Moment bounds for a dimer of edge-sharing t₂g ions with six electrons

The cluster has six orbitals and six electrons, with model parameters in eV:
- ion A: orbitals xz, yz and xy at ε = 0, with xy raised by 0.3; U = 2, J = 0.3
- ion B: orbitals xz, yz and xy at ε = −1, with xy raised by 0.3; U = 2, J = 0.3
Each atom has Σ εᵢnᵢ + U Σ nᵢ↑nᵢ↓, plus Kanamori's (U − 5J/2)nᵢnⱼ − 2J Sᵢ·Sⱼ + J(c†ᵢ↑c†ᵢ↓cⱼ↓cⱼ↑ + h.c.) for each pair of its orbitals. The hopping −t Σσ (c†ᵢσ cⱼσ + h.c.) has t = 1 for A(xy)–B(xy); t = −0.2 for A(xz)–B(yz) and A(yz)–B(xz).

E(S) is this finite model's lowest energy with total spin S, measured from 4.2 eV, the rounded minimum without hopping. Do high-degree operators on single atoms or bilinears between atoms give the better lower bound?

Bounds are rounded outwards (lower ones down, upper ones up, after a tiny safety margin that can shift even round values). Gaps and percentages come from the printed numbers, and those marked ≤ are rounded up.

Writing n(s) for n electrons with spin s, the interacting atoms have these lowest energies at and near their fillings:
- A: 2(0) at 1.7; 2(1) at 1.1; 3(1/2) at 4.376; 3(3/2) at 3.6; 4(0) at 8.832; 4(1) at 8.4
- B: 2(0) at −0.3; 2(1) at −0.9; 3(1/2) at 1.376; 3(3/2) at 0.6; 4(0) at 4.832; 4(1) at 4.4

Without hopping, a lowest state has 3(3/2) on A and 3(3/2) on B, at 3.6 + 0.6. With it, numerical eigenvectors give E(0) ≤ −1.0793, E(1) ≤ −0.9984, E(2) ≤ −0.8371 and E(3) ≤ 0.0001. For certified lower bounds we minimize ⟨H⟩ over symmetric moments that make ⟨X†Y⟩ positive semidefinite for X and Y in one list for the whole cluster, in a state annihilated by Σnᵢ − 6, by the total Sᶻ − S and S⁺, and by operators that lead to an impossible sector. The list always has 1, c, c† and the bilinears within each atom.

One route adds the bilinears between atoms, which gives the D, Q and G conditions. The other makes each interacting atom's density matrix positive, and adds the spin-½ parts of its cubic operators c†cc and quintic ones c†c†ccc, with adjoints, in which just one orbital, a hopping one, appears an odd number of times. For example, with A's orbitals numbered in order, the commutator of c₁↑ with that atom's energy is 2n₁↓c₁↑ + 1.1n₂↑c₁↑ + 1.4n₂↓c₁↑ − 0.3S⁻₂c₁↓ + 0.3c†₁↓c₂↓c₂↑ + 1.1n₃↑c₁↑ + 1.4n₃↓c₁↑ − 0.3S⁻₃c₁↓ + 0.3c†₁↓c₃↓c₃↑. Spin dressing adds Sᶻc↑ + S⁻c↓, with an ion's spin and another atom's hopping electron.

constraints | moments for each S | seconds | E(0) ≥ | E(1) ≥ | E(2) ≥ | gap/|E(0)|
atomic density matrices | 87, 176, 176 | 0.5 | −2.801 | −2.349 | −1.527 | 160%
those + cubic | 183, 368, 368 | 1.3 | −1.1277 | −1.0530 | −0.8502 | 4.5%
those + cubic + quintic | 1183, 2368, 2368 | 42 | −1.0836 | −1.0296 | −0.8455 | 0.40%
DQG | 71, 156, 156 | 0.4 | −1.1587 | −1.0441 | −0.8372 | 7.4%
DQG + atomic density matrices | 109, 232, 232 | 0.9 | −1.1587 | −1.0441 | −0.8372 | 7.4%
both routes | 1183, 2380, 2380 | 38 | −1.0823 | −1.0174 | −0.8372 | 0.28%
both + spin dressing | 1271, 2592, 2592 | 55 | −1.0816 | −1.0064 | −0.8372 | 0.21%

For the singlet, which hopping takes down to −1.08 eV, DQG leaves 18 times the gap that the atomic route does. The trial states put the triplet 80.9 meV above the singlet, and the table proves at least 72.9 meV. These are some uncertified optimal moments for S = 0, each rounded on its own, where a hop is Σσ (c†c + h.c.).

mean of | first row | with cubic | DQG | last row | trial state, symmetrized
electrons in A(xz) | 1.000 | 0.978 | 0.974 | 0.981 | 0.981
electrons in A(xy) | 1.000 | 0.873 | 0.874 | 0.876 | 0.876
electrons in B(xz) | 1.000 | 1.028 | 1.026 | 1.020 | 1.020
electrons in B(xy) | 1.000 | 1.115 | 1.125 | 1.123 | 1.123
spin squared on A | 3.750 | 2.973 | 3.011 | 3.019 | 3.025
spin squared on B | 3.750 | 2.973 | 3.011 | 3.019 | 3.025
hop A(xz)–B(yz) | −2.000 | −0.772 | −0.680 | −0.632 | −0.623
hop A(xy)–B(xy) | 2.000 | 1.568 | 1.581 | 1.589 | 1.589
spin product of A and B | −3.750 | −2.973 | −3.011 | −3.019 | −3.025

Scaling every hopping changes the comparison as follows.

S | factor | E(S) ≤ | with cubic | gap | DQG | gap
0 | 0.25 | −0.0801 | −0.0871 | 8.7% | −0.1000 | 25%
0 | 0.5 | −0.3079 | −0.3301 | 7.2% | −0.3604 | 17%
0 | 2 | −3.2351 | −3.2924 | 1.8% | −3.3126 | 2.4%
0 | 4 | −8.3299 | −8.3618 | 0.38% | −8.3772 | 0.57%
1 | 0.25 | −0.0680 | −0.0762 | 12% | −0.0793 | 17%
1 | 0.5 | −0.2721 | −0.2999 | 10% | −0.3032 | 11%
1 | 2 | −2.9821 | −3.0646 | 2.8% | −3.0228 | 1.4%
1 | 4 | −7.4607 | −7.619 | 2.1% | −7.4894 | 0.38%
2 | 0.25 | −0.042626 | −0.0442 | 3.7% | −0.042627 | ≤0.01%
2 | 0.5 | −0.19068 | −0.1990 | 4.4% | −0.19069 | ≤0.01%
2 | 2 | −2.63571 | −2.6434 | 0.29% | −2.63572 | ≤0.01%
2 | 4 | −6.52581 | −6.5300 | 0.064% | −6.52582 | ≤0.01%